An electron in a layer with image forces, an electric field, a magnetic field and a Robin wall: local-energy bounds

In effective atomic units, H = −½ d²/dz² − 0.25/z − 2z + 0.125(z − 1)² acts in the 1D continuum region 0 < z < 2, with ψ = 0 at z = 0 and ∂ψ/∂z = ½ψ at z = 2. The 1/z term is the attraction to an image charge. The electric force is 2, towards the right wall. A magnetic field B = 0.5 lies in the plane of the walls, and the momentum along them centres its parabola at z = 1. Bound E, the lowest level, from both sides.

Bounds are rounded outwards (lower ones down, upper ones up). Gaps come from the printed numbers.

Put z = 2x and write ψ = f(x). On 0 < x < 1,
  Hf = [−x f″ − (1 − x + 36x² − 4x³)f]/(8x).
The boundary conditions are f(0) = 0 and f′(1) = f(1). If f > 0 inside, E lies between the extremes of the local energy e = Hf/f (Barta). For e to stay finite, f needs f″(0) = −f′(0).

For f = a₀ + a₁x + a₂x² + a₃x³ that means a₀ = 0, a₁ + 2a₂ = 0 and a₀ − a₂ − 2a₃ = 0, so f = 4x − 2x² + x³ = x(4 − 2x + x²). Then e = (−147x + 89x² − 44x³ + 4x⁴)/(32 − 16x + 8x²), which is least at x = 1 and greatest at x = 0, so −49/12 ≤ E ≤ 0.

Degree 4 allows:
  f = x(2 − x + 8x² − 5x³) = 2x − x² + 8x³ − 5x⁴,
  f′ = 2 − 2x + 24x² − 20x³,
  f″ = −2 + 48x − 60x²,
  8x·Hf = −45x² − 21x³ + 57x⁴ − 297x⁵ + 212x⁶ − 20x⁷,
  e = (−45 − 21x + 57x² − 297x³ + 212x⁴ − 20x⁵)/(16 − 8x + 64x² − 40x³).
Expand both polynomials in x^j(1 − x)^(5 − j):
j | numerator | denominator | ratio
0 | −45 | 16 | −2.81
1 | −246 | 72 | −3.42
2 | −477 | 192 | −2.48
3 | −702 | 264 | −2.66
4 | −520 | 160 | −3.25
5 | −114 | 32 | −3.56
The denominators are positive, so f has no other zero and e is a weighted mean of the ratios. Rows 5 and 2, rounded outwards, prove −3.57 ≤ E ≤ −2.48. Subdivision sharpens that to −3.57 ≤ E ≤ −2.81, with e least at x = 1.

Degree 7 does better:
  f = x(2 − x + 9x² − 9x³ + 14x⁴ − 14x⁵ + 4x⁶) = 2x − x² + 9x³ − 9x⁴ + 14x⁵ − 14x⁶ + 4x⁷,
  f′ = 2 − 2x + 27x² − 36x³ + 70x⁴ − 84x⁵ + 28x⁶,
  f″ = −2 + 54x − 108x² + 280x³ − 420x⁴ + 168x⁵,
  8x·Hf = −51x² + 26x³ − 218x⁴ + 69x⁵ + 220x⁶ − 558x⁷ + 564x⁸ − 200x⁹ + 16x¹⁰,
  e = (−51 + 26x − 218x² + 69x³ + 220x⁴ − 558x⁵ + 564x⁶ − 200x⁷ + 16x⁸)/(16 − 8x + 72x² − 72x³ + 112x⁴ − 112x⁵ + 32x⁶).
Expand both polynomials in x^j(1 − x)^(8 − j):
j | numerator | denominator | ratio
0 | −51 | 16 | −3.188
1 | −382 | 120 | −3.183
2 | −1464 | 464 | −3.155
3 | −3549 | 1088 | −3.262
4 | −5365 | 1672 | −3.209
5 | −5294 | 1672 | −3.166
6 | −3252 | 1008 | −3.226
7 | −1055 | 320 | −3.297
8 | −132 | 40 | −3.300
Rows 8 and 2 prove −3.300 ≤ E ≤ −3.155.

The next level is Δ ≈ 3.52 higher. Polynomials fitted to flatten e about a numerical solution's energy, checked exactly, give:
degree | lower | upper | gap/Δ | seconds
5 | −3.45 | −3.07 | 0.11 | 0.009
7 | −3.272 | −3.255 | 0.0048 | 0.01
9 | −3.2656 | −3.2642 | 4.0e-4 | 0.01
11 | −3.264852 | −3.264809 | 1.2e-5 | 0.02
14 | −3.26483050 | −3.26483033 | 4.8e-8 | 0.03

At E ≈ −3.265 the eigenfunction's series begins x − 0.5x² + 4.60x³ − 4.51x⁴ + 7.57x⁵, and f/2 begins x − 0.5x² + 4.5x³ − 4.5x⁴ + 7x⁵. The printed f of degree 7 has ⟨z⟩ ≈ 1.625, against 1.630 for the eigenfunction (both uncertified). Its bounds are 0.041 Δ apart, while its mean energy is only 5.9e-5 Δ above E (from unrounded values).

The lowest level of H + gz is concave in g, with slope ⟨z⟩. Local-energy bounds put it above −3.2485334 at g = 0.01, above −3.2811323 at g = −0.01 and below −3.2648304 at g = 0. The two chords give 1.62970 ≤ ⟨z⟩ ≤ 1.63019.